Bound states of a network with nine attractive vertices and three leads

The wires are AB, AC, BE, CD, EH, HI, IJ of length 1; DF, DG, GH, HJ of length 2. Half-infinite leads start at D, F and I. A continuous ψ has the energy ∫ψ′² + Σαψ(vertex)², with α = −1 at A, B, C, D, E, F, G, I and J; α = 0 at H. Count the levels λ = −κ² below the continuum, and bound them.

Bounds on λ and κ are rounded outwards (lower ones down, upper ones up), and for the supersolution κ coth κℓ is rounded down and κ/sinh κℓ up. Percentages and factors come from the printed bounds, and are rounded up.

For given vertex values, named after the vertices, the least energy is approached with ψ linear on the wires and nearly constant on the leads:

A² + B² + C² + D² + E² − F²/2 + 3H² + I² + J²/2 − 2AB − 2AC − 2BE − 2CD − DF − DG − 2EH − GH − 2HI − HJ − 2IJ
= −(1/2)(F + D)² + (A − B − C)² + (3/2)(D − 2C/3 − G/3)² − (2/3)(C + 3B/2 + G/2)² + (3/2)(B − 2E/3 + G/3)² + (1/3)(E + G − 3H)² − (1/2)(G − H)² + (1/2)(H − 2I − J)² − (I + 2J)² + 4J².

With four negative squares, there are exactly four negative levels.

Cutting every wire at its midpoint lowers all levels, and forcing ψ = 0 at a vertex's neighbours raises the lowest. Either way, each attractive vertex is left at the centre of a star, whose κ solves one equation.

vertex | cut star | pinned star
A, B, C, E | κ[2 tanh(κ/2)] = 1, κ ≤ 1.044 | unbound: Σ1/ℓ = 2 ≥ 1
D | κ[1 + tanh(κ/2) + 2 tanh(κ)] = 1, κ ≤ 0.474 | unbound: Σ1/ℓ = 2 ≥ 1
F | κ[1 + tanh(κ)] = 1, κ ≤ 0.64 | κ[1 + coth(2κ)] = 1, κ ≥ 0.398
G | κ[2 tanh(κ)] = 1, κ ≤ 0.772 | unbound: Σ1/ℓ = 1 ≥ 1
I | κ[1 + 2 tanh(κ/2)] = 1, κ ≤ 0.624 | unbound: Σ1/ℓ = 2 ≥ 1
J | κ[tanh(κ/2) + tanh(κ)] = 1, κ ≤ 0.888 | unbound: Σ1/ℓ = 3/2 ≥ 1

So −1.09 ≤ λ₁ ≤ −0.158.

For given vertex values, the least energy plus κ²∫ψ² is a quadratic form. Its matrix Q has the diagonal α + κ×(leads) + Σκ coth κℓ and the off-diagonals −κ/sinh κℓ. At κ = 0.9, (κ coth κℓ, κ/sinh κℓ) is (1.256, 0.877) for ℓ = 1; (0.950, 0.306) for ℓ = 2. Rounded down and applied to (50, 49, 36, 12, 34, 5, 8, 9, 6, 7), Q gives

A: 1.512×50 − 0.877×(49 + 36) = 1.055
B: 1.512×49 − 0.877×(50 + 34) = 0.42
C: 1.512×36 − 0.877×(50 + 12) = 0.058
D: 3.056×12 − 0.877×36 − 0.306×(5 + 8) = 1.122
E: 1.512×34 − 0.877×(49 + 9) = 0.542
F: 0.850×5 − 0.306×12 = 0.578
G: 0.900×8 − 0.306×(12 + 9) = 0.774
H: 4.412×9 − 0.877×(34 + 6) − 0.306×(8 + 7) = 0.038
I: 2.412×6 − 0.877×(9 + 7) = 0.44
J: 1.206×7 − 0.306×9 − 0.877×6 = 0.426

Such a positive vector with no negative row (a supersolution) makes Q positive semidefinite, so λ₁ ≥ −0.81. In general Q has one negative pivot for each level below −κ². Take the pivots from A to J.

At κ = 0.89 they are 1.50, 0.987, 0.719, 1.95, 0.266, 0.754, 0.798, 0.870, 1.50, 0.140, and at 0.889 the negative one is J's −0.14, so −0.7921 ≤ λ₁ ≤ −0.7903.
At κ = 0.594 they are 1.23, 0.506, −0.529, 3.82, 1.40, 0.223, 0.311, 2.81, 1.51, 0.0033, and at 0.593 the negative ones are C's −0.54 and J's −0.00014, so −0.3529 ≤ λ₂ ≤ −0.3516.
At κ = 0.517 they are 1.18, 0.396, −1.14, 2.74, 1.07, 0.064, −0.013, 5.21, 1.52, 0.015, and at 0.516 the negative ones are C's −1.1, G's −0.025 and J's −0.060, so −0.2673 ≤ λ₃ ≤ −0.2662.
At κ = 0.294 they are 1.06, 0.138, −5.97, 1.60, 0.488, −0.499, 0.0079, −7.78, 1.48, 0.033, and at 0.293 the negative ones are C's −6.0, F's −0.50, H's −10 and J's −0.0046, so −0.08644 ≤ λ₄ ≤ −0.08584.

Against those upper bounds, κ² of the deepest cut stars overstates the binding energies by at most 38%, a factor of 3.1, a factor of 4.1 and a factor of 13, and the supersolution, with κ set just above the numerical ground state's, overstates the first by at most 2.5%.

With R the inverse of the zero-energy form's matrix, changing one α by −1/Rᵥᵥ makes that form singular, and a level passes through zero.

vertex | α | Rᵥᵥ | the count becomes
A | −1 | 1/4 | 5 for α < −5
B | −1 | 1/4 | 5 for α < −5
C | −1 | 2 | 5 for α < −3/2
D | −1 | 1/4 | 5 for α < −5
E | −1 | 2 | 5 for α < −3/2
F | −1 | −7/4 | 3 for α ≥ −3/7 ≈ −0.429
G | −1 | −7/4 | 3 for α ≥ −3/7 ≈ −0.429
H | 0 | 1/4 | 5 for α < −4
I | −1 | 0 | 4 for every α
J | −1 | 1/4 | 5 for α < −5